Raising a lower bound with dressed operators: two S–H σ bonds of hydrogen sulfide with its S–H2 and S–H3 bonds stretched to 1.55 Å

Hydrogen sulfide (H₂S, SMILES S), with its S–H2 and S–H3 bonds stretched from 1.33 to 1.55 Å. We keep 4 electrons in 4 localized RHF/cc-pVDZ orbitals, and freeze the other 14. Filled in the mean field: 1 = σ(S–H2), 2 = σ(S–H3). Empty: 3 = σ*(S–H2), 4 = σ*(S–H3).

Let a_p and b_p remove an up and a down electron from orbital p, and E_pq = a_p†a_q + b_p†b_q. Then H = Σ h_pq E_pq + ½ Σ (pq|rs) (E_pq E_rs − δ_qr E_ps) is defined by these rounded integrals, with h_pq = h_qp and (pq|rs) = (qp|rs) = (rs|pq). Any others are set to zero. That can drop small repulsion integrals, apart from their mean field, which we add to h. With that and the rounding, this H is only a model of the active space. Energies are in millihartree.
h11 = −1826, h22 = −1826, h33 = −1273, h44 = −1273, h12 = −109, h13 = −75, h14 = −49, h23 = −49, h24 = −75, h34 = −21
(11|11) = 565, (11|22) = 331, (11|33) = 507, (11|44) = 323, (22|22) = 565, (22|33) = 323, (22|44) = 507, (33|33) = 505, (33|44) = 316, (44|44) = 505
(12|12) = 13, (13|13) = 135, (14|14) = 12, (23|23) = 12, (24|24) = 135, (34|34) = 12
(11|12) = 15, (11|13) = −38, (11|14) = 11, (11|23) = 21, (11|24) = 62, (11|34) = 10, (22|12) = 15, (22|13) = 62, (22|14) = 21, (22|23) = 11, (22|24) = −38, (22|34) = 10, (33|12) = 7, (33|13) = −56, (33|14) = 5, (33|23) = 14, (33|24) = 62, (33|34) = 4, (44|12) = 7, (44|13) = 62, (44|14) = 14, (44|23) = 5, (44|24) = −56, (44|34) = 4
(12|13) = 4, (12|14) = 11, (12|23) = 11, (12|24) = 4, (12|34) = 10, (13|14) = 3, (13|23) = −4, (13|24) = 27, (13|34) = −3, (14|23) = 10, (14|24) = −4, (14|34) = 11, (23|24) = 3, (23|34) = 11, (24|34) = −3

E₀ is the lowest energy of this finite-basis H for 4 electrons with total spin 0. ⟨H⟩ is linear in the moments γ_pq = ⟨E_pq⟩ and Γ(pq|rs) = ⟨E_pq E_rs⟩ − δ_qr γ_ps, the spin-free one- and two-electron reduced density matrices (RDMs). As H is real, we can take the state to be real, with γ_pq = γ_qp and Γ(pq|rs) = Γ(rs|pq) = Γ(qp|sr). Minimizing ⟨H⟩ over all values of the moments that meet a chosen set of necessary conditions is a semidefinite program, and gives a lower bound (the variational 2-RDM method, or bootstrap).

Our operators are the excitations E_pq, the triplet excitations M_pq = √6 b_p†a_q, the singlet pairs S_pq = b_q a_p + b_p a_q, the triplet pairs T_pq = √6 a_q a_p, the hole pairs S† and T†, and c_p = √2 a_p and c†. The square roots only clear fractions. Averaging a state over all directions of its spin leaves γ and Γ unchanged, so we always do so, for trial states too. Then γ and Γ determine the averages of our operators' products. Normal ordering gives
⟨S_pq†S_rs⟩ = Γ(pr|qs) + Γ(ps|qr)
⟨T_pq†T_rs⟩ = Γ(pr|qs) − Γ(ps|qr)
For holes, add 2δ_pq w_rs + 2δ_rs w_pq − δ_ps w_rq − δ_rq w_ps to each Γ(pq|rs), where w = δ − γ.

The N-representability conditions that we impose are:
- Sum rules, two for the number of electrons and one for the total spin: Σ γ_pp = 4, Σ_r Γ(pq|rr) = 3γ_pq and Σ_r Γ(pr|rq) = 0.
- Box bounds: 0 ≤ γ_pp ≤ 2, 0 ≤ Γ(pp|qq) ≤ 4, and any other γ is within ±1 and Γ within ±2.
- ⟨A†A⟩ ≥ 0 for each single operator A above.
- The square O†O has ⟨O†O⟩ ≥ 0 for every real combination O of the operators in a chosen basis, so that their moment matrix ⟨A†B⟩ is positive semidefinite. It has a block for each type of operator, and the constant 1 counts as type E. Complete blocks give the P (S, T), Q (S†, T†) and G (E, M) conditions.

This H is small enough to diagonalize, so we do that first. To make a trial state, we take the main kets of the exact lowest state, and optimize and round their amplitudes. This trial state, which we don't normalize, gives an upper bound. In its kets, pq creates the singlet pair a_p†b_q† + a_q†b_p†, and pp creates a_p†b_p†.
ψ = 100|11 22⟩ − 13|11 44⟩ − 13|22 33⟩ + 2|12 34⟩ + 2|33 44⟩ − |12 33⟩ − |12 44⟩
Its energy is U ≈ −4913.276, and its correlation energy, counted from its first ket, is 37. The orbitals hold 1.96, 1.96, 0.04 and 0.04 electrons. By the gap we mean U minus the lower bound, and by a gain or loss a rise or fall of the lower bound. We also solve with complete blocks beforehand, and use that bound and E₀ to judge our progress and decide when to stop.

We start with these operators in the basis:
Complete blocks: E, M
The bound is then −4918.20.

The solver's cost grows with the size of the moment matrix, so here we add dressed operators: fixed combinations of up to 8 terms, each of which takes only one row. To find candidates, we take the matrix that each block would have if it were complete, as 1 − θ times its value at the minimizer plus θ times its value in ψ. We search it for small submatrices with a negative eigenvalue, and round the lowest eigenvectors of the most promising. There are three ways to use each: imposing only its own square, adding it to the basis as one operator, so that it can mix with the others in its block, and adding each of its terms separately. Each way includes the one before. At each step we try each candidate as one operator, and keep the one that gains most. Afterwards we compare the three ways for the winner and a random sample of the others. Choices are made before rounding, and ties or very near ties are broken arbitrarily. Gains, losses and computed bounds follow from the rounded gaps, so a very small gain or loss shows as zero. Moments, matrix entries, weights and other diagnostics are each rounded from unrounded values, so they can disagree in the last digits, or show as zero when small. Numbers are computed in floating point unless they are called proved. Proved bounds are rounded outwards, and the windows between them come from the printed numbers, as do percentages. By the minimizer we mean the optimal moments, taken near their analytic centre if they aren't unique.

The dual solution is a certificate: it writes ⟨H⟩ as the bound plus nonnegative terms, such as weighted squares. A term's slack is its value in ψ, so the slacks add up to the gap and show where the bound, or ψ, falls short. In a tight certificate, an operator's square can therefore have a large weight only if the operator nearly annihilates ψ. A certificate's split into squares isn't unique, so squares that we quote in different places can come from different splits. If a square averages to −v at the minimizer, forcing it up to zero should raise the bound by about kv²/2, where k is its stiffness. A new operator often gains more than that, since it allows other squares too. One extra solve gives the stiffness of every square: 1/k = gᵀ(∇²Φ)⁻¹g, where g is the gradient of that average with respect to the independent moments, and Φ = −μ Σ log det is the interior-point solver's barrier, summed over the blocks and scalar inequalities, at the central path's point with μ = gap/200.

Step 1. The gap is 4.92. We try 11 candidates, and show 5.
Slack in each block or other part of the certificate, leaving out any that rounds to zero: E 2.52, M 2.40.
The off-diagonal moments that lower the minimizer's energy most, relative to ψ, are Γ(14|14) = −0.24 (0.00 in ψ; coefficient 12 in ⟨H⟩, counting every term with this moment), Γ(23|23) = −0.24 (0.00 in ψ; coefficient 12 in ⟨H⟩) and Γ(13|13) = −0.277 (−0.256 in ψ; coefficient 135 in ⟨H⟩).
The minimizer has γ33 = 0.040 (0.035 in ψ) and γ44 = 0.040 (0.035 in ψ). For A = T13†, B = T24†, C = T14† and D = T23†,
⟨A†A⟩ = 6 − 3γ11 − 3γ33 + Γ(11|33) − Γ(13|31) = 0.0009
⟨A†B⟩ = Γ(12|34) − Γ(14|32) = −0.0038, ⟨B†B⟩ = 6 − 3γ22 − 3γ44 + Γ(22|44) − Γ(24|42) = 0.0009
⟨A†C⟩ = −3γ34 + Γ(11|34) − Γ(13|41) = 0.001, ⟨B†C⟩ = −3γ12 + Γ(12|44) − Γ(14|42) = −0.004, ⟨C†C⟩ = 6 − 3γ11 − 3γ44 + Γ(11|44) − Γ(14|41) = 0.027
⟨A†D⟩ = −3γ12 + Γ(12|33) − Γ(13|32) = −0.004, ⟨B†D⟩ = −3γ34 + Γ(22|34) − Γ(23|42) = 0.001, ⟨C†D⟩ = Γ(12|43) − Γ(13|42) = −0.020, ⟨D†D⟩ = 6 − 3γ22 − 3γ33 + Γ(22|33) − Γ(23|32) = 0.027
So O = A + B + 0.3C + 0.3D has ⟨O†O⟩ = −0.0081, against 0.012 in ψ.
θ | O | ⟨O†O⟩ | in ψ | k | kv²/2 | gain from its square | as one operator | as separate terms
0 | S33 + S44 + 0.3 S11 + 0.3 S22 | −0.35 | 0.23 | 24 | 1.5 | 1.10 | 1.10 | 2.22
0 | S33 + 0.1 S11 + 0.1 S22 | −0.051 | 0.044 | 1400 | 1.8 | 0.98 | 0.98 | 1.62
0.7 | S11† + S22† + 0.2 S33† + 0.2 S44† | −0.35 | 0.038 | 73 | 4.5 | 2.58 | 2.58 | 2.77
0 | T13 + T24 − 0.3 T14 − 0.3 T23 | −0.0086 | 0.012 | 750 | 0.03 | 0.03 | 0.03 | 0.03
0 | T13† + T24† + 0.3 T14† + 0.3 T23† | −0.0081 | 0.012 | 750 | 0.02 | 0.03 | 0.03 | 0.03
We keep S11† + S22† + 0.2 S33† + 0.2 S44†. To see why S22† and S44† go together, note that S22†|11 44⟩ = S44†|11 22⟩. These kets have amplitudes −13 and 100 in ψ, so they cancel in S22† + 0.13 S44†. Its square averages to 0.00005 in ψ, against 0.067 for S22† alone.

Step 2. The gap is 2.341. We try 9 candidates, and show 5.
Slack by part: E 1.25, M 0.62, S† 0.47.
Terms with most slack, taking at most one from each block: the square of E22 + 0.99 E44 + 0.28 E12 − 2 + … with weight 288 has 0.6; the square of S11† + S22† + 0.2 S33† + 0.2 S44† with weight 12 has 0.5; the square of M44 + 0.96 M22 − 0.73 M13 + 0.73 M24 + … with weight 45 has 0.41.
Off the diagonal, the energy is lowered most by Γ(11|24) = −0.011 (0.000 in ψ; coefficient 124 in ⟨H⟩), Γ(13|22) = −0.011 (0.000 in ψ; coefficient 124 in ⟨H⟩) and Γ(13|13) = −0.264 (−0.256 in ψ; coefficient 135 in ⟨H⟩).
The minimizer has Γ(12|34) = −0.010 (0.000 in ψ; coefficient 20 in ⟨H⟩) and Γ(14|32) = 0.004 (0.000 in ψ; coefficient 20 in ⟨H⟩). For A = T13† and B = T24†,
⟨A†A⟩ = 6 − 3γ11 − 3γ33 + Γ(11|33) − Γ(13|31) = 0.001
⟨A†B⟩ = Γ(12|34) − Γ(14|32) = −0.014, ⟨B†B⟩ = 6 − 3γ22 − 3γ44 + Γ(22|44) − Γ(24|42) = 0.001
So O = A + B has ⟨O†O⟩ = −0.026, against 0.0058 in ψ.
θ | O | ⟨O†O⟩ | in ψ | k | kv²/2 | gain from its square | as one operator | as separate terms
0 | S13† + S24† + 0.8 S11† + 0.8 S22† + 0.13 S44† + 0.1 S33† | −0.030 | 0.0047 | 140 | 0.063 | 0.077 | 0.111 | 0.321
0.7 | S13† + S24† + 0.6 S11† + 0.6 S22† + 0.1 S33† + 0.09 S44† | −0.028 | 0.0044 | 240 | 0.094 | 0.116 | 0.134 | 0.321
0.7 | S24† + 0.7 S11† + 0.7 S13† + 0.1 S33† | −0.016 | 0.0018 | 390 | 0.050 | 0.049 | 0.074 | 0.273
0 | T13 + T24 | −0.026 | 0.0058 | 580 | 0.20 | 0.258 | 0.258 | 0.258
0 | T13† + T24† | −0.026 | 0.0058 | 580 | 0.20 | 0.258 | 0.258 | 0.258
We keep T13 + T24. Since T24 takes an electron from the nearly empty σ*(S–H3), it nearly annihilates ψ, and its square averages to only 0.0029 there.

Step 3. The gap is 2.083. We try 11 candidates, and show 6.
The minimizer has Γ(34|34) = −0.020 (0.000 in ψ; coefficient 12 in ⟨H⟩), Γ(14|14) = −0.06 (0.00 in ψ; coefficient 12 in ⟨H⟩), Γ(23|23) = −0.06 (0.00 in ψ; coefficient 12 in ⟨H⟩), Γ(11|11) = 1.96, Γ(12|12) = 0.01, Γ(13|13) = −0.26, Γ(22|22) = 1.96, Γ(24|24) = −0.26, Γ(33|33) = 0.036 and Γ(44|44) = 0.036. For O = S33 + S44 + 0.2 S11 + 0.2 S22,
⟨O†O⟩ = 2Γ(33|33) + 2Γ(44|44) + 0.08Γ(11|11) + 0.08Γ(22|22) + 4Γ(34|34) + 0.8Γ(13|13) + 0.8Γ(23|23) + 0.8Γ(14|14) + 0.8Γ(24|24) + 0.16Γ(12|12) = 0.458 (diagonal) − 0.590 (cross terms) = −0.132, against 0.041 in ψ.
θ | O | ⟨O†O⟩ | in ψ | k | kv²/2 | gain from its square | as one operator | as separate terms
0 | S33 + S44 + 0.2 S11 + 0.2 S22 | −0.13 | 0.041 | 40 | 0.34 | 0.212 | 0.212 | 0.248
0.7 | S33 + S44 + 0.14 S11 + 0.1 S22 | −0.13 | 0.007 | 51 | 0.43 | 0.213 | 0.213 | 0.248
0 | S33 + 0.6 S44 + 0.15 S11 | −0.039 | 0.028 | 130 | 0.10 | 0.087 | 0.087 | 0.121
0 | S44 + 0.6 S33 + 0.15 S22 | −0.039 | 0.028 | 130 | 0.10 | 0.087 | 0.087 | 0.121
0.7 | S11† + S24† + 0.13 S33† | −0.017 | 0.0010 | 160 | 0.023 | 0.023 | 0.067 | 0.117
0 | S11† + 0.9 S24† + 0.13 S33† | −0.015 | 0.0008 | 200 | 0.023 | 0.022 | 0.071 | 0.117
We keep S33 + S44 + 0.14 S11 + 0.1 S22. Note that S44|11 44⟩ = S22|11 22⟩. These kets have amplitudes −13 and 100 in ψ, so they cancel in S44 + 0.13 S22. Its square averages to 0.00081 in ψ, against 0.068 for S44 alone.

Step 4. The gap is 1.870. We try 6 candidates, and show 5.
The minimizer has Γ(12|34) = −0.009 (0.000 in ψ; coefficient 20 in ⟨H⟩). For A = T24, B = T13 and C = T14,
⟨A†A⟩ = Γ(22|44) − Γ(24|42) = 0.00081
⟨A†B⟩ = Γ(12|34) − Γ(14|32) = −0.000907, ⟨B†B⟩ = Γ(11|33) − Γ(13|31) = 0.00100
⟨A†C⟩ = Γ(12|44) − Γ(14|42) = 0.0070, ⟨B†C⟩ = Γ(11|34) − Γ(13|41) = −0.0056, ⟨C†C⟩ = Γ(11|44) − Γ(14|41) = 0.074
So O = A + 0.6B − 0.05C has ⟨O†O⟩ = −0.00010, against 0.0036 in ψ.
θ | O | ⟨O†O⟩ | in ψ | k | kv²/2 | gain from its square | as one operator | as separate terms
0 | S13 + S24 | −0.030 | 0.0019 | 270 | 0.12 | 0.102 | 0.145 | 0.145
0 | S13 + S24 − 0.1 S34 | −0.031 | 0.0020 | 280 | 0.13 | 0.110 | 0.148 | 0.169
0.7 | S13 + S24 + 0.2 S44 + 0.03 S22 | −0.032 | 0.0020 | 320 | 0.16 | 0.122 | 0.148 | 0.211
0 | T24 + 0.6 T13 − 0.05 T14 | −0.00010 | 0.0036 | 33000 | <0.001 | 0.000 | 0.000 | 0.000
0 | T13† + 0.6 T24† + 0.05 T23† | −0.000090 | 0.0036 | 33000 | <0.001 | 0.000 | 0.000 | 0.000
We keep S13 + S24 − 0.1 S34. Since S34 takes an electron from the nearly empty σ*(S–H2), it nearly annihilates ψ, and its square averages to only 0.0039 there.

Step 5. The gap is 1.722. We try 12 candidates, and show 6.
Slack by part: E 0.76, M 0.43, S 0.05, S† 0.37, T 0.11.
Off the diagonal, the energy is lowered most by Γ(13|22) = −0.011 (0.000 in ψ; coefficient 124 in ⟨H⟩), Γ(11|24) = −0.011 (0.000 in ψ; coefficient 124 in ⟨H⟩) and Γ(24|24) = −0.263 (−0.256 in ψ; coefficient 135 in ⟨H⟩).
The minimizer has Γ(22|44) = 0.0009 (0.0019 in ψ) and Γ(12|34) = −0.0010 (0.0000 in ψ; coefficient 20 in ⟨H⟩). For A = T24, B = T13 and C = T14,
⟨A†A⟩ = Γ(22|44) − Γ(24|42) = 0.00105
⟨A†B⟩ = Γ(12|34) − Γ(14|32) = −0.00131, ⟨B†B⟩ = Γ(11|33) − Γ(13|31) = 0.0016
⟨A†C⟩ = Γ(12|44) − Γ(14|42) = 0.0095, ⟨B†C⟩ = Γ(11|34) − Γ(13|41) = −0.0055, ⟨C†C⟩ = Γ(11|44) − Γ(14|41) = 0.095
So O = A + 0.5B − 0.07C has ⟨O†O⟩ = −0.00034, against 0.0032 in ψ.
θ | O | ⟨O†O⟩ | in ψ | k | kv²/2 | gain from its square | as one operator | as separate terms
0 | S33 + 0.9 S44 + 0.15 S22 + 0.14 S11 − 0.04 S12 | −0.015 | 0.0046 | 750 | 0.084 | 0.064 | 0.086 | 0.091
0 | S11† + S24† + 0.1 S33† | −0.019 | 0.0046 | 180 | 0.032 | 0.026 | 0.132 | 0.174
0.7 | S11† + 0.9 S22† + 0.7 S24† + 0.6 S13† + 0.14 S33† + 0.1 S44† | −0.043 | 0.0025 | 290 | 0.27 | 0.205 | 0.324 | 0.339
0 | T24 + 0.7 T13 − 0.1 T14 − 0.05 T23 | −0.00055 | 0.0038 | 21000 | 0.003 | 0.004 | 0.008 | 0.012
0 | T24 + 0.5 T13 − 0.07 T14 | −0.00034 | 0.0032 | 24000 | 0.001 | 0.001 | 0.002 | 0.004
0 | T13† + 0.5 T24† + 0.07 T23† | −0.00035 | 0.0032 | 24000 | 0.001 | 0.001 | 0.001 | 0.004
We keep S11† + 0.9 S22† + 0.7 S24† + 0.6 S13† + 0.14 S33† + 0.1 S44†. Note that S11†|22 33⟩ = S33†|11 22⟩. These kets have amplitudes −13 and 100 in ψ, so they cancel in S11† + 0.13 S33†. Its square averages to 0.00005 in ψ, against 0.067 for S11† alone.

With 5 dressed operators, the bound is −4914.674 and the gap is 1.398. We stop here, because the gap meets our target of 1.653. We did try 14 more candidates, which would have gained up to 0.090, but we leave them out. The operators' squares alone would leave a gap of 1.644, and their separate terms (15 operators) would leave 1.279.
For comparison, a greedy search with up to 5 plain operators picks these, with the gap after each: S11†, S22†, S33† and S44† → 2.148. It takes one more step, to a gap of 2.135 with 5 operators added in all, but we undo it because it gains less per operator than this search's threshold for a last step, about 1.3% of the gap. For the dressed operators the threshold was 0.5%, so the comparison isn't on equal terms.

Completing every block, which gives all of P, Q and G, would leave a gap of 1.215. Adding the T1 and T2 conditions as well, ⟨O†O + OO†⟩ ≥ 0 for every cubic O, would leave 0.333.

The sum-of-squares certificate for the conditions that we chose, rounded to rational numbers and verified in exact arithmetic, proves E₀ ≥ −4914.675. These are some of its main squares:
weight | operator | slack
316 | E22 + 0.98 E44 + 0.23 E12 − 2 + … | 0.38
262 | E24 + 0.14 E13 + 0.14 E42 + 0.08 E23 + … | 0.13
249 | E13 + 0.13 E31 + 0.09 E14 + 0.07 E21 + … | 0.12
65 | M13 − 0.52 M22 − 0.51 M44 − 0.13 M31 + … | 0.17
63 | M24 + 0.57 M44 + 0.48 M22 − 0.13 M42 + … | 0.19
16 | M11 + 0.52 M22 − 0.35 M14 + 0.25 M44 + … | 0.03
The sum E22 + E44 counts the electrons in σ(S–H3) and σ*(S–H3) together, and that number fluctuates much less than its parts: its variance is 0.00039 in ψ, against 0.067 for E22 alone.

With the trial state, we have proved −4914.675 ≤ E₀ ≤ −4913.276, a window of 1.399, or 3.8% of ψ's correlation energy. Our earlier diagonalization gave E₀ ≈ −4913.609, so the lower bound is off by 1.066 and the upper by 0.333.